Where are the electrons of Mo¹²⁺?

Mo¹²⁺ (zinc-like molybdenum) has 30 electrons and a fixed nucleus, with H = Σᵢ(−½∇ᵢ² − 42/rᵢ) + W (continuum, nonrelativistic, atomic units), where W sums 1/rᵢⱼ over 435 pairs. Let n count the electrons within R of the nucleus. Bound ⟨n⟩ in an exact ground state, of energy E, for R = 0.05, 0.2, 0.33 and 1 bohr.

Bounds are rounded outwards (lower ones down, upper ones up). The gap and percentages come from the printed numbers.

The Hartree–Fock determinant [Ar] 3d¹⁰ 4s² ¹S gives E ≤ −3929. So for any number t, a lower bound L on H + tn gives, in the ground state, t⟨n⟩ ≥ L − E ≥ L + 3929. Smearing the 30 electrons to Gaussians of width s lowers their repulsion, and their difference from a screening charge (charges q shaped like exp(−r²/a²)) has a positive Coulomb energy. Dropping that square gives Onsager's inequality W ≥ Σᵢu(rᵢ) − D, with u(r) = maxₛ[Σq erf(r/√(a² + s²))/r − 1/(√(2π)s)] and D = ΣΣqq′/√(π(a² + a′²)). That leaves independent electrons, whose lowest levels we add up. At t = 0, (q, a) = (1.8, 0.036), (6.3, 0.11), (15, 0.31), (6.8, 0.61) gives D ≤ 1300.79 (the unrounded sum of self-energies near 35.9, 144, 290, 30.2 and cross terms near 111, 97.6, 22.6, 324, 78.0, 168). At a few radii, with one term for each Gaussian and the smeared electron's self-energy last, adding the terms as rounded:

r | best s | u(r) | screened charge 42 − ru
0.02 | 0.025 | 43 + 62 + 54 + 13 − 16 = 156 | 38.9
0.05 | 0.034 | 30.5 + 58.1 + 53.8 + 12.5 − 11.7 = 143.2 | 34.8
0.1 | 0.050 | 17.6 + 47.8 + 52.1 + 12.4 − 8.0 = 121.9 | 29.8
0.2 | 0.082 | 9.0 + 30.3 + 46.7 + 12.0 − 4.9 = 93.1 | 23.4
0.5 | 0.18 | 3.60 + 12.59 + 28.54 + 9.98 − 2.22 = 52.49 | 15.8
1 | 0.40 | 1.80 + 6.30 + 14.92 + 6.44 − 1.00 = 28.46 | 13.5
2 | 0.90 | 0.90 + 3.14 + 7.48 + 3.37 − 0.44 = 14.45 | 13.1

Lower bounds on the filled levels of −½∇² − 42/r + u are 1s² −732.59, 2s² −112.07, 2p⁶ −104.92, 3s² −27.44, 3p⁶ −24.54, 3d¹⁰ −19.04, 4s² −10.63, so E ≥ −2732.62 − 1300.79 ≥ −4034. That gap, 105 or 2.7% of the upper bound's size, gets divided by t, so t can't be small, while a large t distorts the atom.

The term tn is a barrier of radius R for t > 0, which bounds the count from below, and a well for t < 0, which bounds it from above. The screening is refitted each time. The table has the best t tried from a round series, and, if that gives information, a smaller and a larger one.

R | t | L | count
0.05 | 200 | −3655 | ≥ 1.3
0.05 | 500 | −3170 | ≥ 1.5
0.05 | 1000 | −2679 | ≥ 1.2
0.05 | −150 | −4349 | ≤ 2.8
0.05 | −300 | −4695 | ≤ 2.6
0.05 | −700 | −5848 | ≤ 2.8
0.2 | 30 | −3737 | ≥ 6.4
0.2 | 70 | −3378 | ≥ 7.8
0.2 | 150 | −2864 | ≥ 7.1
0.2 | −30 | −4360 | ≤ 14.4
0.2 | −70 | −4860 | ≤ 13.3
0.2 | −150 | −6125 | ≤ 14.7
0.33 | 20 | −3737 | ≥ 9.6
0.33 | 50 | −3370 | ≥ 11.1
0.33 | 100 | −2836 | ≥ 10.9
0.33 | −20 | −4393 | ≤ 23.2
0.33 | −50 | −5034 | ≤ 22.1
0.33 | −100 | −6273 | ≤ 23.5
1 | 10 | −3749 | ≥ 18.0
1 | 20 | −3487 | ≥ 22.1
1 | 50 | −3002 | ≥ 18.5
1 | −500 | −19018 | ≤ 30.2 (no information)

For the barrier of height 500 and radius 0.05, (q, a) = (1.4, 0.043), (6.4, 0.12), (16, 0.32), (6.1, 0.68) gives D ≤ 1215.51 and, per electron, the lower bounds 1s² −404.81, 2p⁶ −94.70, 2s² −86.12, 3s² −23.21, 3p⁶ −22.86, 3d¹⁰ −20.15, 4s² −9.61, so H + tn ≥ −1954.36 − 1215.51 ≥ −3170. Hence ⟨n⟩ ≥ (−3170 + 3929)/500 ≥ 1.5.

For the well of depth 300 and radius 0.05, (q, a) = (2, 0.034), (5.9, 0.095), (15.4, 0.3), (6.6, 0.62) gives D ≤ 1369.95 and, per electron, the lower bounds 1s² −966.22, 2s² −120.50, 2p⁶ −120.50, 3s² −28.80, 3p⁶ −27.24, 3d¹⁰ −18.47, 4s² −10.98, so H + tn ≥ −3324.14 − 1369.95 ≥ −4695. Hence ⟨n⟩ ≤ (−4695 + 3929)/(−300) ≤ 2.6.

Taking the best rows, and that the count lies between 0 and 30:

R | subshells with ⟨r⟩ < R | determinant's count | certified count | enclosed charge 42 − ⟨n⟩
0.05 | 1s | 2.0 | 1.5 to 2.6 | 39.4 to 40.5
0.2 | 1s 2s 2p | 10.1 | 7.8 to 13.3 | 28.7 to 34.2
0.33 | 1s 2s 2p | 15.8 | 11.1 to 22.1 | 19.9 to 30.9
1 | 1s 2s 2p 3s 3p 3d | 28.9 | 22.1 to 30.0 | 12.0 to 19.9

The intervals span 55%, 54%, 70% and 27% of the determinant's counts. On average at most 7.9 electrons lie beyond 1 bohr.